Moments of a positive wave function for a quadratic-plus-sextic potential in two dimensions

(a) A particle in two dimensions has H = −∇² + V with V = 4r⁶ − 6r² (ħ²/2m = 1). E₀ is its lowest energy. Enclose E₀ by the method of Handy and Bessis, with no trial state.
(b) E₀ is its lowest energy with angular momentum ℓ = 3. The rest is as in (a).

Bounds are rounded outwards (lower ones down, upper ones up). Gaps and percentages come from the rounded numbers as printed.

(a) The ground state has no node, so work among radial states. Here ∇²ψ = ψ″ + ψ′/r, with weight r.

The lowest eigenfunction ψ is positive, so μₙ = (r²ⁿ e^(−r⁴/2), ψ) are moments of a positive measure; set μ₀ = 1. Moving H onto the test function gives Eμₙ = (H(r²ⁿ e^(−r⁴/2)), ψ), which fixes each next moment.

Eμ₀ = 2μ₁ gives μ₁ = E/2. Now μ₁ ≥ 0, that is E ≥ 0.

Eμ₁ = 10μ₂ − 4μ₀ gives μ₂ = (E² + 8)/20. By Cauchy–Schwarz, μ₀μ₂ − μ₁² ≥ 0, that is 2 − E² ≥ 0. Its real zeros are near −1.41 and 1.4142. It is negative for E ≥ 1.42, so E₀ < 1.42.

Eμ₂ = 18μ₃ − 16μ₁ gives μ₃ = (E³ + 168E)/360. By Cauchy–Schwarz, μ₁μ₃ − μ₂² ≥ 0, that is −E⁴ + 174E² − 144 ≥ 0. Its real zeros are near −13.2, −0.912, 0.9119 and 13.2. It is negative on [0, 0.91], so E₀ > 0.91.

Eμ₃ = 26μ₄ − 36μ₂ gives μ₄ = (E⁴ + 816E² + 5184)/9360. By Cauchy–Schwarz, μ₂μ₄ − μ₃² ≥ 0, that is −E⁶ + 762E⁴ − 65376E² + 93312 ≥ 0. Its real zeros are near −25.8, −9.84, −1.20, 1.2049, 9.84 and 25.8. It is negative on [1.21, 1.42], so E₀ < 1.21.

So 0.91 ≤ E₀ ≤ 1.21, a gap of 7.7% of the zero-point energy (3.90). Numerically (uncertified) E₀ ≈ 1.069. On the same scale the lower bounds 0.00 and 0.91 miss it by 27% and 4.1%, and the upper bounds 1.42 and 1.21 by 9.0% and 3.6%.

(b) Writing ψ = r³e^(3iθ)f(r) makes f a radial function in 8 dimensions, with ∇²f = f″ + 7f′/r and weight r⁷.

The lowest eigenfunction f is positive, so μₙ = (r²ⁿ e^(−r⁴/2), f) are moments of a positive measure; set μ₀ = 1. Moving H onto the test function gives Eμₙ = (H(r²ⁿ e^(−r⁴/2)), f), which fixes each next moment.

Eμ₀ = 14μ₁ gives μ₁ = E/14. Now μ₁ ≥ 0, that is E ≥ 0.

Eμ₁ = 22μ₂ − 16μ₀ gives μ₂ = (E² + 224)/308. By Cauchy–Schwarz, μ₀μ₂ − μ₁² ≥ 0, that is 392 − E² ≥ 0. Its real zeros are near −19.8 and 19.799. It is negative for E ≥ 19.8, so E₀ < 19.8.

Eμ₂ = 30μ₃ − 40μ₁ gives μ₃ = (E³ + 1104E)/9240. By Cauchy–Schwarz, μ₁μ₃ − μ₂² ≥ 0, that is −E⁴ + 1356E² − 188160 ≥ 0. Its real zeros are near −34.6, −12.5, 12.527 and 34.6. It is negative on [0, 12.5], so E₀ > 12.5.

So 12.5 ≤ E₀ ≤ 19.8, a gap of 37% of the height above the bottom of the well (19.5). Numerically (uncertified) E₀ ≈ 16.65. On the same scale the lower bounds 0.0 and 12.5 miss it by 85% and 21%, and the upper by 16%.